A particle in a polyiamond of twelve triangles

▲A ▼B ▲C ·· ··
▼D ▲E ▼F ▲G ▼H
▲I ▼J ▲K ▼L ··

These equilateral triangles of side 1 are joined along their common edges. Bound the lowest eigenvalue λ₁ of the continuum −∇² with hard walls. Which corners limit the accuracy?

Bounds are rounded outwards (lower ones down, upper ones up), and the tabulated levels μ are rounded down. Gaps come from the printed bounds.

The area is 3√3, so Faber–Krahn gives λ₁ ≥ 3.496. Along the three lattice directions, chord lengths ℓ are at most (3, 3, 3) in E and F; (3, 3, 2) in C, D, G and J; (3, 2, 2) in A, B, K and L. Each chord costs at least π²/ℓ², |∇ψ|² is 2/3 of the three squared derivatives' sum, and no triangle, listed or not, has a smaller Σ1/ℓ² than the first, so λ₁ ≥ (2π²/3)(1/9 + 1/9 + 1/9) ≥ 2.193.

Crouzeix–Raviart functions are linear on each triangle and match only at edge midpoints. Their lowest level μ obeys μu = 16u − 4s, where s sums u over the other edges of an edge's two triangles. By Collatz–Wielandt, the largest s/u for any positive u on the 13 inner edges bounds μ from below:

edge | u | s | s/u ≤
AB | 17 | 25 + 25 = 50 | 2.942
AD | 25 | 17 + 59 = 76 | 3.040
BC | 25 | 17 + 59 = 76 | 3.040
CF | 59 | 25 + 85 + 73 = 183 | 3.102
DE | 59 | 25 + 85 + 73 = 183 | 3.102
EF | 85 | 59 + 59 + 73 + 73 = 264 | 3.106
EJ | 73 | 59 + 85 + 38 + 45 = 227 | 3.110
FG | 73 | 59 + 85 + 38 + 45 = 227 | 3.110
GH | 38 | 73 + 45 = 118 | 3.106
GL | 45 | 73 + 38 + 29 = 140 | 3.112
IJ | 38 | 73 + 45 = 118 | 3.106
JK | 45 | 73 + 38 + 29 = 140 | 3.112
KL | 29 | 45 + 45 = 90 | 3.104

So μ ≥ 16 − 4×28/9 = 32/9, from GL and JK. Liu's bound 1/λ₁ ≤ 1/μ + (0.1893h)² allows for what such functions miss on triangles of side h. With h = 1 it gives λ₁ ≥ 3.153. From above, take a continuous piecewise linear ψ with these values on the lattice with h = 1/2, where dots lie on the wall:

     ·   ·   ·
   ·   7   8   ·
 ·   8  15  13   ·   ·   ·
   ·  13  20  15   6   ·
     ·  15  18  11   ·
   ·   6  11   9   ·
 ·   ·   ·   ·   ·

With Σψ² = 2309 and Σψψ′ = 5163 over neighbouring pairs, λ₁ ≤ 32(6927 − 5163)/(6927 + 5163) ≤ 4.669. On finer meshes, the same two methods give:

h | edges | μ | lower | upper | gap/upper | time
1/2 | 62 | 4.020 | 3.880 | 4.666 | 17% | 7 ms
1/4 | 268 | 4.166 | 4.127 | 4.358 | 5.3% | 10 ms
1/8 | 1112 | 4.214 | 4.204 | 4.273 | 1.6% | 20 ms
1/16 | 4528 | 4.2296 | 4.227 | 4.249 | 0.52% | 0.2 s (also bounding λ₂ to λ₅)

The finest mesh also proves λ₂ ≥ ρ = 8.61. For a normalized trial state u of energy Λ < ρ and a field σ with div σ = −Λu, let η² = ∫|σ − ∇u|². Lehmann–Goerisch gives 1/λ₁ ≤ 1/Λ + ρη²/(Λ²(ρ − Λ)).

degree | triangles | η² | lower | upper Λ | gap/upper | time
2 | 48 | 0.031 | 4.201 | 4.262 | 1.4% | 9 ms
4 | 48 | 0.00472 | 4.2311 | 4.24047 | 0.22% | 10 ms
2 | 96, graded | 0.0077 | 4.229 | 4.245 | 0.38% | 10 ms
4 | 144, graded | 2.7×10⁻⁵ | 4.237370 | 4.237424 | 0.0013% | 20 ms

At a corner of angle θ, ψ grows as r to the power 180°/θ. With degree 4 and no grading, the small triangles that touch singular corners hold these shares of η²:

corner shared by | angle | exponent | share
DEIJ | 240° | 3/4 | 49.3%
CFGH | 240° | 3/4 | 49.3%
KL | 120° | 3/2 | 0.4%
BC | 120° | 3/2 | 0.3%
AD | 120° | 3/2 | 0.3%
AB | 120° | 3/2 | 0.3%

The rest of the mesh holds 0.1%.